A particle in a convex triangle

The vertices are A(0, 0), B(3, 2) and C(1, 2). Bound the lowest eigenvalue λ of the continuum −∇² with hard walls.

Bounds are rounded outwards (lower ones down, upper ones up), and mean energies are rounded up. Gaps and errors come from the printed bounds.

Each side has a linear function d that vanishes on it, and a point's distance from it is d/|∇d|.

side | function | length | value at (3/2, 3/2) | length/distance
AB | d₁ = 3y − 2x | √13 | 3/2 | 26/3
BC | d₂ = 2 − y | 2 | 1/2 | 4
CA | d₃ = 2x − y | √5 | 3/2 | 10/3

The area is S = 2, the perimeter P = 7.8416, and the last column adds up to Q = 16.000. As d₁ + 2d₂ + d₃ = 4, the inradius is R ≤ 4/(√13 + 2 + √5) ≤ 0.5101. With j = 2.4048255… the first zero of J₀, the classical inequalities for convex regions give:

name | inequality | bound
Hersch | λ ≥ (π/2R)² | 9.482
Makai | λ ≥ (πP/4S)² | 9.482
Faber–Krahn | λ ≥ πj²/S | 9.084
Pólya–Szegő | λ ≤ j²Q/2S | 23.14
Pólya | λ ≤ (πP/2S)² | 37.94

Next, |∇ψ|² = (4/21)(∂xψ − 2∂yψ)² + (1/6)(∂xψ + ∂yψ)² + (1/14)(3∂xψ + ∂yψ)². The longest chords in these directions are (1/2)×(1, −2) (between C and (3/2, 1)), 2×(1, 1) (between A and (2, 2)) and (4/5)×(3, 1) (between B and (3/5, 6/5)). On a chord t×v, the squared derivative along v costs at least π²/t², so λ ≥ π²(16/21 + 1/24 + 25/224) ≥ 9.032.

Barta's bound is the infimum of −∇²φ/φ for a positive φ. With φ = d₁ d₂^0.6 d₃^0.7 that ratio is

0.24/d₂² + 1.05/d₃² + 3.6/(d₁d₂) + 9.8/(d₁d₃) − 0.84/(d₂d₃).

Exact Bernstein coefficients on 20 triangles show it to be at least 8.75. At (1.3, 1.5), where d = (1.9, 0.5, 1.1), it is 8.779. This bound is below Makai's.

Crouzeix–Raviart elements prove λ₂ ≥ 25.8, so Temple's bound is mean − variance/(25.8 − mean). The trial states are d₁d₂d₃ times a polynomial. The mean energy and variance below belong to the polynomial that is best for Temple, and Rayleigh's upper bound has its own.

degree | terms | mean | variance | Temple | Rayleigh | gap/Rayleigh | time
0 | 1 | 19.26 | 318 | no bound | 19.26 | – | 7 ms
1 | 3 | 17.07 | 141.4 | 0.87 | 17.02 | 95% | 7 ms
2 | 6 | 16.063 | 40.55 | 11.89 | 15.54 | 23% | 10 ms
4 | 15 | 15.23 | 7.46 | 14.52 | 15.07 | 3.6% | 20 ms
6 | 28 | 15.07 | 2.45 | 14.84 | 15.03 | 1.3% | 30 ms
8 | 45 | 15.05 | 1.4 | 14.91 | 15.02382 | 0.76% | 40 ms

Lehmann–Goerisch with 456 quintic finite-element functions gives 15.02337 ≤ λ ≤ 15.02339. Measured from the latter, Temple's error at degree 8 is about 260 times Rayleigh's. At C, with 116.6°, ψ grows as r^1.54, but these polynomials as r².